²⁵O in the d5/2–s1/2–d3/2 shell model with a contact force, spin 5/2

²⁵O is modelled as nine neutrons outside an inert ¹⁶O core, in the finite basis of the orbits 0d5/2, 1s1/2 and 0d3/2 at ε = 0, 0.9 and 5.1 MeV. They interact only through the contact force −C b³ δ(r₁ − r₂), for oscillator orbitals of length b, with C = 50 MeV. Bound E, the lowest of the 10 levels with spin I = 5/2.

Bounds are rounded outwards (lower ones down, upper ones up). Gaps come from the printed numbers.

Diagonal elements of the interaction V, in MeV:
d5/2–d5/2, J = 0, 2, 4: −2.50, −0.57, −0.24
d5/2–s1/2, J = 2, 3: −0.60, 0
d5/2–d3/2, J = 1…4: 0, −0.29, 0, −0.95
s1/2–s1/2, J = 0: −2.03
s1/2–d3/2, J = 1, 2: 0, −0.40
d3/2–d3/2, J = 0, 2: −1.67, −0.33
Between J = 0 pairs in d5/2, s1/2, d3/2, V ≈ [−2.50, −0.86, −2.04; −0.86, −2.03, −0.70; −2.04, −0.70, −1.67].

Average over all determinants of (d5/2)⁶ (s1/2)² (d3/2)¹. Pair counts times means of the unrounded V are 15·(−0.500) for d5/2–d5/2, 12·(−0.248) for d5/2–s1/2, 6·(−0.417) for d5/2–d3/2, 1·(−2.034) for s1/2–s1/2 and 2·(−0.248) for s1/2–d3/2. With Σε = 6.9, this centroid, taken without regard to spin, is −8.61.

H is the sum over 36 pairs of V + (ε₁ + ε₂)/8, whose lowest eigenvalues are at least −4.241 (J = 0), −1.491 (J = 2), −1.322 (J = 0) and −0.755 (J = 4). So E ≥ 36·(−4.241) ≥ −152.68. By Sasaki's bound one pair state holds at most (9 − 1)/2 = 4 pairs, so filling the multiplets gives E ≥ 4·(−4.241) + 20·(−1.491) + 4·(−1.322) + 8·(−0.755) ≥ −58.12.

Minimizing ⟨H⟩ over two-body density matrices that obey necessary conditions gives a lower bound. Coupled to good angular momentum, the matrix has 30 entries, with ⟨I²⟩ = 35/4 (which fixes the spin only on average). D, Q and G require ⟨O†O⟩ ≥ 0 for O = aa, a†a† and a†a, and T1 and T2 require ⟨O†O + OO†⟩ ≥ 0 for a†a†a† and a†a†a, in blocks labelled by the rank of O. Where a row's optimum clearly violates a block not yet imposed, one is named.
conditions | blocks, largest size | E ≥ | gap | violated eigenvalue | time
D | 5, 5 | −86.48 | 1760% | G(1): −11 | 20 ms
DQ | 10, 5 | −9.92 | 110% | G(1): −0.28 | 20 ms
DG | 11, 8 | −9.38 | 99% | Q(0): −0.26 | 40 ms
DQG | 16, 8 | −7.94 | 68% | T1(1/2): −0.036 | 60 ms
+T1 | 22, 10 | −7.92 | 67% | T2(3/2): −0.013 | 70 ms
+T2 | 29, 32 | −7.80 | 65% | – | 0.2 s
From above, diagonalization (22 states, 10 ms) gives −4.80. So −7.80 ≤ E ≤ −4.80 MeV, with the lower bound from the +T2 row, whose own certificate isn't printed. Gaps to that upper bound are shares of 4.64 MeV, the depth of V's lowest eigenvalue.

In the trial state, the DQG certificate's squares make up its gap of 3.14 MeV (Q 65%, G 35%). Of its 6 G blocks, these matter most. Listed, from unrounded values, are the lowest eigenvalue at the DQ optimum, the MeV lost if the block is dropped, its squares' value in the trial state, and the main transitions in its leading square.
block | eigenvalue | loss | value | transitions
(1) | −0.28 | 1.2 | 0.79 | 90% d3/2→d5/2
(2) | −0.10 | 0.039 | 0.32 | 75% d3/2→d5/2, 19% d3/2→s1/2

The orbits' occupations (uncertified), and the number of pairs in the fullest J = 0 state:
optimum | d5/2 | s1/2 | d3/2 | pairs
DQ | 5.15 | 1.85 | 2.00 | 2.05
DQG | 5.54 | 1.97 | 1.49 | 1.07
+T1 | 5.59 | 1.96 | 1.45 | 1.05
+T2 | 5.65 | 1.97 | 1.38 | 1.00
diagonalization | 5.01 | 1.93 | 2.06 | 1.03

With ⟨H⟩ ≤ −4.8 added, the last rung proves that the lowest state has, on average, 4.53 to 5.95 nucleons in d5/2, 1.02 to 2.00 in s1/2 and 1.23 to 2.63 in d3/2.